Gap at charge neutrality of a Dirac cone in a hexagonal superlattice with plane group p31m

In the infinite plane, H = σ·p + U + mσz with p = −i∇ and

U = −0.5 C₁
m = 0.5
C₁ = sin(3x − 2y) + sin(3x − y) − sin(2x − 3y) − sin(2x + y) − sin(x − 3y) − sin(x + 2y)

The coordinates are the phases of the reciprocal basis vectors b₁ and b₂, the second anticlockwise of the first, and energies are in units of ħ|b₁| times the cone's velocity. Reciprocal vectors G = (h, j) have integer entries, and |G|² = h² + hj + j². Number the bands in order as …, −1, 1, …, continuing from the bare cones. Bound Δ = min E₁(k) − max E₋₁(k).

Bounds, including those on ‖W‖ and |k| below, are rounded outwards (lower ones down, upper ones up). Percentages and bounds on Δ come from the printed numbers.

Subdivision bounds the two entries of W = U + mσz: −1.7 ≤ 0.5 − 0.5 C₁ ≤ 2.7 and −2.7 ≤ −0.5 − 0.5 C₁ ≤ 1.7. So ‖W‖ ≤ 2.7.

H has no lowest level, so a truncated matrix A gives no bound by itself. In the window |E| < 0.7, and for |k| ≤ 0.578, an omitted wave keeps a margin d = |G| − 0.578 − 2.7 − 0.7. If every d is positive, the omitted block of H − E has an inverse between ±1/d, even while W is being switched on. So by the Schur complement, with N states kept, bands −1 and 1 lie between levels N/2 and N/2 + 1 of A − R and the same levels of A + R, where R = Σ W|p⟩⟨p|W/d over the omitted states. A bound counts only if it falls inside the window. Where a coarse search puts the edges:

states | least d | E₋₁ at Γ, in A | certified | E₁ at Γ, in A | certified
14 | (√3 − 0.578) − 3.4 ≈ −2.25 | −0.5000 | no bound | 0.5000 | no bound
38 | (√7 − 0.578) − 3.4 ≈ −1.33 | −0.5000 | no bound | 0.5000 | no bound
86 | (√13 − 0.578) − 3.4 ≈ −0.37 | −0.3941 | no bound | 0.3941 | no bound
170 | (√25 − 0.578) − 3.4 ≈ 1.02 | −0.3876 | [−0.421, −0.346] | 0.3876 | [0.346, 0.421]
242 | (√36 − 0.578) − 3.4 ≈ 2.02 | −0.3818 | [−0.3832, −0.3802] | 0.3818 | [0.3802, 0.3832]

In A, E₋₁ is too low with 14, 38, 86 or 170 states, and E₁ is too high with 14, 38, 86 or 170 states. The lattice's symmetries, with the spin turned to match and time reversed for each reflection, leave 1/6 of the zone, a quadrilateral with corners Γ = (0, 0), M = (1/2, 0), M′ = (0, 1/2) and K = (1/3, 1/3).

k | bare cones | E₋₁ | E₁
Γ | 0, 0 | [−0.384, −0.380] | [0.380, 0.384]
M | −0.50, 0.50 | [−0.560, −0.550] | [0.550, 0.560]
K | −0.58, 0.58 | [−0.598, −0.585] | [0.585, 0.598]

A is affine in k. On a triangle, the top Ritz value of A + R in the centre's states up to band −1 is convex, and so greatest at a corner. Six triangles give E₋₁ ≤ −0.352:

corners | top Ritz value there
Γ, (0, 1/4), (1/6, 1/6) | −0.353, −0.428, −0.440
Γ, (1/4, 0), (1/6, 1/6) | −0.352, −0.428, −0.440
(0, 1/4), M′, (1/6, 1/6) | −0.430, −0.539, −0.440
(1/6, 1/6), M′, K | −0.440, −0.534, −0.573
(1/6, 1/6), M, K | −0.439, −0.534, −0.573
(1/4, 0), M, (1/6, 1/6) | −0.430, −0.539, −0.440

For E₁, add to A − R a large multiple of the projector on the centre's states up to band −1. By its rank, the least eigenvalue is still at most the level that bounds E₁. That is concave, and so least at a corner. Six triangles give E₁ ≥ 0.352:

corners | least eigenvalue there
Γ, (0, 1/4), (1/6, 1/6) | 0.352, 0.428, 0.440
Γ, (1/4, 0), (1/6, 1/6) | 0.352, 0.428, 0.440
(0, 1/4), M′, (1/6, 1/6) | 0.430, 0.539, 0.440
(1/6, 1/6), M′, K | 0.439, 0.534, 0.573
(1/6, 1/6), M, K | 0.439, 0.534, 0.573
(1/4, 0), M, (1/6, 1/6) | 0.430, 0.539, 0.440

Conversely, E₋₁ ≥ −0.3832 at Γ and E₁ ≤ 0.3832 there too, so Δ ≤ 0.7664. The slack is the distance to that, as a share of its size. Now bisect the worst cell repeatedly, each half keeping its parent's bound if that is better.

triangles | max E₋₁ ≤ | min E₁ ≥ | Δ ≥ | slack | time
6 + 6 | −0.352 | 0.352 | 0.704 | 8.1% | 1.3 s
24 + 24 | −0.3801 | 0.3801 | 0.7602 | 0.81% | 6.3 s

So 0.7602 ≤ Δ ≤ 0.7664. Discarding the cells whose bounds rule them out puts the maximum within 0.073 of Γ and the minimum within 0.073 of Γ, up to symmetry.